How much do the electrons of Er⁴¹⁺ repel?

Er⁴¹⁺ (cobalt-like erbium) has 27 electrons and a fixed nucleus, with H = Σᵢ(−½∇ᵢ² − 68/rᵢ) + W (continuum, nonrelativistic, atomic units), where W sums 1/rᵢⱼ over 351 pairs. Bound ⟨W⟩ and ⟨Σ1/rᵢ⟩ in an exact ground state, of energy E.

Bounds are rounded outwards (lower ones down, upper ones up). The gap and percentages come from the printed numbers.

The Hartree–Fock determinant [Ar] 3d⁹ ²D gives E ≤ −11381. So for any number t, a lower bound L on H + tW gives, in the ground state, t⟨W⟩ ≥ L − E ≥ L + 11381. Smearing the 27 electrons to Gaussians of width s lowers their repulsion, and their difference from a screening charge (charges q shaped like exp(−r²/a²)) has a positive Coulomb energy. Dropping that square gives Onsager's inequality W ≥ Σᵢu(rᵢ) − D, with u(r) = maxₛ[Σq erf(r/√(a² + s²))/r − 1/(√(2π)s)] and D = ΣΣqq′/√(π(a² + a′²)). That leaves independent electrons, whose lowest levels we add up. At t = 0, (q, a) = (1.9, 0.023), (7, 0.069), (18, 0.19) gives D ≤ 2137.55 (the unrounded sum of self-energies near 62.6, 283, 680 and cross terms near 206, 202, 703). At a few radii, with one term for each Gaussian and the smeared electron's self-energy last, adding the terms as rounded:

r | best s | u(r) | screened charge 68 − ru
0.01 | 0.015 | 75 + 111 + 106 − 27 = 265 | 65.4
0.02 | 0.017 | 64 + 108 + 106 − 23 = 255 | 62.9
0.05 | 0.026 | 36.4 + 92.7 + 103.6 − 15.3 = 217.4 | 57.1
0.1 | 0.041 | 19.0 + 64.5 + 96.0 − 9.7 = 169.8 | 51.0
0.2 | 0.072 | 9.5 + 34.8 + 75.2 − 5.5 = 114.0 | 45.2
0.5 | 0.21 | 3.80 + 13.98 + 35.55 − 1.90 = 51.43 | 42.3

Lower bounds on the filled levels of −½∇² − 68/r + u are 1s² −2060.38, 2s² −396.72, 2p⁶ −383.86, 3s² −140.57, 3p⁶ −134.75, 3d⁹ −123.90, so E ≥ −9422.10 − 2137.55 ≥ −11560. That gap, 179 or 1.6% of the upper bound's size, gets divided by t, so t can't be small, while a large t distorts the atom.

The ground state's kinetic energy is |E| (virial theorem), so rescaling it gives the sharper 2|E| − t⟨W⟩ ≤ 2√(|E||L|). As |E| − √(|E||L|) grows with |E| here, 11381 may stand for |E|. The table shows both versions.

t | L | ⟨W⟩, plain | ⟨W⟩, rescaled
−1 | −13616 | ≤ 2235 | ≤ 2135
−0.95 | −13505 | ≤ 2236 | ≤ 2141
−0.7 | −12965 | ≤ 2263 | ≤ 2190
−0.5 | −12547 | ≤ 2332 | ≤ 2276
−0.2 | −11945 | ≤ 2820 | ≤ 2786
0.2 | −11188 | ≥ 965 | ≥ 969
0.5 | −10657 | ≥ 1448 | ≥ 1471
0.7 | −10320 | ≥ 1515 | ≥ 1552
1 | −9842 | ≥ 1539 | ≥ 1594
1.5 | −9128 | ≥ 1502 | ≥ 1584
2 | −8553 | ≥ 1414 | ≥ 1514

At t = −1, the repulsion is gone, and L = −68²(2/2 + 8/8 + 17/18). Hence ⟨W⟩ ≤ 2(11381 − √(11381 × 13616))/(−1) ≤ 2135.

At t = 1, with u and D multiplied by 2, (q, a) = (2.1, 0.024), (7.3, 0.077), (17.4, 0.25) gives 2D ≤ 3518.18 (the unrounded sum of self-energies near 147, 552, 966 and cross terms near 429, 328, 1096) and, per electron, the lower bounds 1s² −1865.38, 2s² −259.61, 2p⁶ −237.89, 3s² −52.80, 3p⁶ −44.86, 3d⁹ −30.19, so H + tW ≥ −6323.79 − 3518.18 ≥ −9842. Hence ⟨W⟩ ≥ 2(11381 − √(11381 × 9842))/1 ≥ 1594.

So 1594 ≤ ⟨W⟩ ≤ 2135, around the determinant's 2043. The width is 26% of that value and 3.0 times the energy gap, and rescaling removed 22% of the plain interval. The virial theorem also gives 68⟨Σ1/rᵢ⟩ = ⟨W⟩ + 2|E|, so ⟨Σ1/rᵢ⟩ is between (1594 + 22762)/68 ≥ 358.1 and (2135 + 23120)/68 ≤ 371.4. The determinant has 2 × 67.47 + 2 × 15.81 + 6 × 15.82 + 2 × 6.19 + 6 × 6.12 + 9 × 6.03 ≈ 364.9, subshell by subshell. The ratio of repulsion to nuclear attraction, ⟨W⟩/(⟨W⟩ + 2|E|), lies between 0.064 and 0.086.